Casimir bounds for spins 1/2 on a triangulated polyhedron with 14 vertices

All 14 sites have spin s = 1/2. H = Σ J Sᵢ·Sⱼ over 36 bonds:
J = 3 on the path 4–5–…–9, 1–2, 1–5, 2–3, 2–4, 2–6, 3–7, 4–7, 5–8, 5–14, 7–14, 8–10, 8–13, 9–11, 10–11, 10–14, 11–12, 11–13, 12–14, 13–14
J = −1 on 1–4, 1–6, 3–4, 3–6, 4–8, 5–10, 6–14, 7–13, 9–10, 9–13, 10–12, 12–13
Bound E₀, the lowest of its 16,384 energies, by splitting H into solvable pieces.

Bounds are rounded outwards (lower ones down, upper ones up). Gaps, the slack and its shares come from the printed numbers.

If H is a sum of pieces, E₀ is at least the sum of their lowest eigenvalues. S(A) sums the spins on the sites A, so S(A)² = Σ s(s+1) + 2Σ Sᵢ·Sⱼ. Two such spins of sizes a and b, coupled to c (written a ⊗ b → c), have S(A)·S(B) = [c(c+1) − a(a+1) − b(b+1)]/2. Images are under the 8 symmetries generated by (4 6)(8 14)(9 12), (1 3)(5 7)(10 13) and (1 9)(2 11)(3 12)(4 10)(5 8)(6 13)(7 14).

Minimizing each bond, E₀ ≥ −24×3×(1/2)×(1/2 + 1) − 12×(1/2)×(1/2) = −57. That would need S₅·S(1,4,6,8,14) = −5×0.75 = −3.75, below its minimum −1.75.

A star is a site with some of its neighbours. A linear program shares the couplings among stars:
  3 S₂·S(1,3,4,6) ≥ −3×(1/2)×(2 + 1) = −4.5; likewise S₁₁·S(9,10,12,13)
  1.5 S₅·S(1,4,6,8) ≥ −1.5×(1/2)×(2 + 1) = −2.25 [8 images]
  −S₁·S₄ ≥ −(1/2)×(1/2) = −0.25; likewise S₁·S₆, S₃·S₄, S₃·S₆, S₉·S₁₀, S₉·S₁₃, S₁₀·S₁₂ and S₁₂·S₁₃
  −S₄·S₈ ≥ −(1/2)×(1/2) = −0.25; likewise S₅·S₁₀, S₆·S₁₄ and S₇·S₁₃
Pairs in several pieces get their full J: 2×1.5 = 3 on 1–5, 4–5, 5–8 (and pairs equivalent by symmetry). So E₀ ≥ −2×4.5 − 8×2.25 − 8×0.25 − 4×0.25 = −30. Triangles such as S(1,2,4)² gain nothing. Bicliques such as S(4,6)·S(1,2,3,5,7) gain nothing.

Any state's mean energy bounds E₀ from above. A collinear state with 2, 5, 7, 9, 10, 12, 13 down satisfies every bond and gives −24×0.75 − 12×0.25 = −21. In a coupled state Sᵢ acts as gᵢS(A) (projection theorem), with g = 1 at first. Joining A to B adds the energy K times the product S(A)·S(B), where K = Σ J gᵢgⱼ over the bonds between them:
  Align S(1,3,4,6) to 2: g = 1/4, inner bonds −4×1×0.25 = −1.
  Align S(5,7) to 1: g = 1/2.
  Align S(8,14) to 1: g = 1/2.
  Align S(9,10,12,13) to 2: g = 1/4, inner bonds −4×1×0.25 = −1.
  S(1,3,4,6) with S₂, 2 ⊗ 1/2 → 3/2: product (3.75 − 6 − 0.75)/2 = −1.5, K = 4×3×(1/4) = 3, energy −4.5; g scales by (6 − 1.5)/3.75 = 6/5 and −1/5.
  S(9,10,12,13) with S₁₁, 2 ⊗ 1/2 → 3/2: product (3.75 − 6 − 0.75)/2 = −1.5, K = 4×3×(1/4) = 3, energy −4.5; g scales by (6 − 1.5)/3.75 = 6/5 and −1/5.
  S(5,7) with S(9…13), 1 ⊗ 3/2 → 5/2: product (8.75 − 2 − 3.75)/2 = 1.5, K = −2×1×(3/10)×(1/2) = −0.3, energy −0.45; g scales by (2 + 1.5)/8.75 = 2/5 and 3/5.
  S(1,2,3,4,6) with S(8,14), 3/2 ⊗ 1 → 5/2: product (8.75 − 3.75 − 2)/2 = 1.5, K = −2×1×(3/10)×(1/2) = −0.3, energy −0.45; g scales by (3.75 + 1.5)/8.75 = 3/5 and 2/5.
  S(1,2,3,4,6,8,14) with S(5,7,9…13), 5/2 ⊗ 5/2 → 0: product (0 − 8.75 − 8.75)/2 = −8.75, K = 12×3×(9/50)×(1/5) + 4×3×(1/5)×(1/5) = 1.776, energy −15.54.
So E₀ ≤ −2×1 − 2×4.5 − 2×0.45 − 15.54 = −27.44, with S = 0.

method | certified E₀ | relative gap to −28.396
36 bonds | ≥ −57.000 | 101%
+ 522 stars | ≥ −30.000 | 5.6%
+ 24 triangles | ≥ −30.000 | 5.6%
+ 101 bicliques | ≥ −30.000 | 5.6%
+ mixtures of S(A)², S(B)², S(A)·S(B) on pairs, ≤ 6 connected sites, stars or bicliques (0.3 s) | ≥ −30.000 | 5.6%
SDP, ⟨O†O⟩ ≥ 0 for O linear in the spins (22 moments, <0.1 s) | ≥ −63.001 | 122%
SDP, O quadratic (496 moments, 0.5 s) | ≥ −28.467 | 0.25%
collinear | ≤ −21.000 | 26%
coupled | ≤ −27.440 | 3.4%
diagonalization (blocks ≤ 1001, 1 s) | −28.397 to −28.396 | 0

Uncertified ⟨Sᵢ·Sⱼ⟩, averaged over images, in the ground state (coupled state in brackets): −0.386 (−0.375) on 1–2, 0.243 (0.250) on 1–4, −0.396 (−0.315) on 1–5, −0.354 (−0.375) on 2–4, −0.359 (−0.315) on 4–5, 0.219 (0.225) on 4–8, −0.277 (−0.350) on 5–8. The last split's slack, −28.396 + 30 = 1.604, divides among its pieces by how far their means in that state (from unrounded correlations) exceed their minima:
piece | mean | minimum | share with images
1.5 S₅·S(1,4,6,8) | −2.086 | −2.25 | 82%
−S₄·S₈ | −0.219 | −0.25 | 8%
3 S₂·S(1,3,4,6) | −4.442 | −4.5 | 7%
−S₁·S₄ | −0.2430 | −0.25 | 3%

Diagonalization finds S = 0 for the ground state. It puts other total spins, led by 1, above −27.653, so at least 0.743 higher.